Effective mass along ∇z from the ground state's density, in a tetragonal lattice with space group P4₂

In the infinite continuum, H = −∇² + (∇²√ρ)/√ρ has ground state √ρ, where

ρ = 1 + 0.15 C₁ + 0.35 C₂ − 0.1 C₃ + 0.5 C₄
C₁ = cos x + cos y
C₂ = cos x cos z − cos y cos z
C₃ = cos x sin z − cos y sin z
C₄ = sin x sin y sin z

The coordinates are the phases of the reciprocal basis vectors, in which ∇² = ∂x² + ∂y² + 0.75∂z². For small k along ∇z the lowest band is φ|k|². Bound φ = m/m*, which is also a mean-field condensate's superfluid fraction at this density.

Bounds are rounded outwards (lower ones down, upper ones up). Percentages come from the printed numbers.

For periodic u, the state √ρ exp(iκ(z + u)) has energy κ²J, where J = ⟨ρ|∇(z + u)|²⟩ is a mean over the cell. The best u is exact to order κ², so φ = min J/0.75. Subdividing the cell proves 0.27 ≤ ρ ≤ 1.73, so φ ≥ 0.27. By Cauchy–Schwarz, any conserved current also gives a lower bound. A uniform one gives φ ≥ 1/⟨1/ρ⟩ ≥ 0.86, and straight streamlines (Leggett) the mean of each line's harmonic mean, φ ≥ 0.89. At fixed z, ρ averages to 1, so no u(z) improves on φ ≤ 1.

Any u has a residual r = ∇·ρ∇(z + u), and correcting it would lower J by exactly ⟨r (−∇·ρ∇)⁻¹ r⟩. Replacing ρ there by its extremes puts the minimum between J − R/0.27 and J − R/1.73, where R = ⟨r (−∇²)⁻¹ r⟩. These 22 waves are needed, with −∇²f = tf:

wave | t | mean square
f₁ = cos x cos z − cos y cos z | 1.75 | 1/2
f₂ = cos x sin z − cos y sin z | 1.75 | 1/2
f₃ = sin x sin y cos z | 2.75 | 1/8
f₄ = cos x cos y | 2 | 1/4
f₅ = cos 2z | 3 | 1/2
f₆ = sin 2z | 3 | 1/2
f₇ = cos 2x + cos 2y | 4 | 1
f₈ = cos 2x cos z − cos 2y cos z | 4.75 | 1/2
f₉ = cos 2x sin z − cos 2y sin z | 4.75 | 1/2
f₁₀ = cos(2x + y) + cos(x − 2y) | 5 | 1
f₁₁ = cos(2x − y) + cos(x + 2y) | 5 | 1
f₁₂ = cos x cos y cos 2z | 5 | 1/8
f₁₃ = cos x cos y sin 2z | 5 | 1/8
f₁₄ = cos(2x + y) cos z − cos(x − 2y) cos z | 5.75 | 1/2
f₁₅ = cos(2x − y) cos z − cos(x + 2y) cos z | 5.75 | 1/2
f₁₆ = cos 2x cos 2z + cos 2y cos 2z | 7 | 1/2
f₁₇ = cos 2x sin 2z + cos 2y sin 2z | 7 | 1/2
f₁₈ = cos(2x + y) cos 2z + cos(x − 2y) cos 2z | 8 | 1/2
f₁₉ = cos(2x + y) sin 2z + cos(x − 2y) sin 2z | 8 | 1/2
f₂₀ = cos(2x − y) cos 2z + cos(x + 2y) cos 2z | 8 | 1/2
f₂₁ = cos(2x − y) sin 2z + cos(x + 2y) sin 2z | 8 | 1/2
f₂₂ = cos 2x cos 2y sin 2z | 11 | 1/8

∇z·∇C₁ = 0, ∇z·∇C₂ = −0.75 f₂, ∇z·∇C₃ = 0.75 f₁ and ∇z·∇C₄ = 0.75 f₃. So u = 0 has r = −0.075 f₁ − 0.2625 f₂ + 0.375 f₃ and R = 0.075²×(1/2)/1.75 + 0.2625²×(1/2)/1.75 + 0.375²×(1/8)/2.75 ≈ 0.02769, giving 0.863 ≤ φ ≤ 0.979, which gains nothing from below. Next vary u in f₁, f₂ and f₃.

−∇·(C₁∇f₁) = (11/8) f₈
−∇·(C₂∇f₁) = −f₄ + (3/4) f₅ + (1/2) f₇ − (5/2) f₁₂ + (7/8) f₁₆
−∇·(C₃∇f₁) = (3/4) f₆ − (5/2) f₁₃ + (7/8) f₁₇
−∇·(C₄∇f₁) = −(7/16) f₁₉ + (7/16) f₂₁
−∇·(C₁∇f₂) = (11/8) f₉
−∇·(C₂∇f₂) = (3/4) f₆ − (5/2) f₁₃ + (7/8) f₁₇
−∇·(C₃∇f₂) = −f₄ − (3/4) f₅ + (1/2) f₇ + (5/2) f₁₂ − (7/8) f₁₆
−∇·(C₄∇f₂) = −(1/4) f₁₀ + (1/4) f₁₁ + (7/16) f₁₈ − (7/16) f₂₀
−∇·(C₁∇f₃) = −(15/16) f₁₄ + (15/16) f₁₅
−∇·(C₂∇f₃) = −(3/8) f₁₀ + (3/8) f₁₁ − (9/16) f₁₈ + (9/16) f₂₀
−∇·(C₃∇f₃) = −(9/16) f₁₉ + (9/16) f₂₁
−∇·(C₄∇f₃) = (3/16) f₆ − (7/16) f₁₇ + (11/16) f₂₂

With coefficients c₁, c₂ and c₃, J = 0.75 + 0.075 c₁ + 0.2625 c₂ − 0.09375 c₃ + 0.875 c₁² + 0.875 c₂² + 0.34375 c₃². Near its minimum, u = −0.04 f₁ − 0.15 f₂ + 0.14 f₃ has J ≈ 0.72233 and
r = −0.005 f₁ − 0.01 f₃ + 0.001 f₄ + 0.02175 f₅ + 0.02325 f₆ − 0.0005 f₇ + 0.00825 f₈ + 0.0309375 f₉ − 0.000375 f₁₀ + 0.000375 f₁₁ − 0.0725 f₁₂ − 0.12125 f₁₃ + 0.0196875 f₁₄ − 0.0196875 f₁₅ + 0.025375 f₁₆ + 0.0730625 f₁₇ + 0.060375 f₁₈ − 0.016625 f₁₉ − 0.060375 f₂₀ + 0.016625 f₂₁ − 0.048125 f₂₂.
Then R ≈ 0.00180 (its largest parts being 21% from f₁₇, 20% from f₁₃ and 13% from f₁₈), so 0.9542 ≤ φ ≤ 0.9618. The best u has the symmetry of ∇z·∇ρ, and all such waves up to a cutoff give:

symmetrized waves in u | J/0.75 ≤ | φ ≥ | φ ≤ | width/(1 − φ) | time
6 with t ≤ 2.75 | 0.9631 | 0.9543 | 0.9618 | 19% | 1 ms
17 with t ≤ 5 | 0.9620 | 0.9565 | 0.9612 | 12% | 1 ms
39 with t ≤ 10 | 0.96051 | 0.95971 | 0.96039 | 1.7% | 1 ms
92 with t ≤ 17 | 0.960275 | 0.960192 | 0.960262 | 0.18% | 2 ms
206 with t ≤ 29.75 | 0.9602507 | 0.9602421 | 0.9602494 | 0.018% | 5 ms
458 with t ≤ 52 | 0.96024791 | 0.96024754 | 0.96024786 | 0.00080% | 10 ms

So 1.04139779 ≤ m*/m ≤ 1.04139814. Second order in ρ − 1 gives 1 − 0.02769/0.75, which is provably too high, by about 7.1% of 1 − φ. Along ∇x, φ lies in [0.9555, 0.9556], so that direction is heavier.

Changing the modulation gives:

ρ | second order | certified φ
1 + 0.075 C₁ + 0.175 C₂ − 0.05 C₃ + 0.25 C₄ | 0.9908 | [0.9906, 0.9907]
1 + 0.35 C₂ − 0.1 C₃ + 0.5 C₄ | 0.9631 | [0.9605, 0.9606]
1 + 0.15 C₁ − 0.1 C₃ + 0.5 C₄ | 0.9893 | [0.9890, 0.9891]
1 + 0.15 C₁ + 0.35 C₂ + 0.5 C₄ | 0.9652 | [0.9627, 0.9628]
1 + 0.15 C₁ + 0.35 C₂ − 0.1 C₃ | 0.9716 | [0.9698, 0.9699]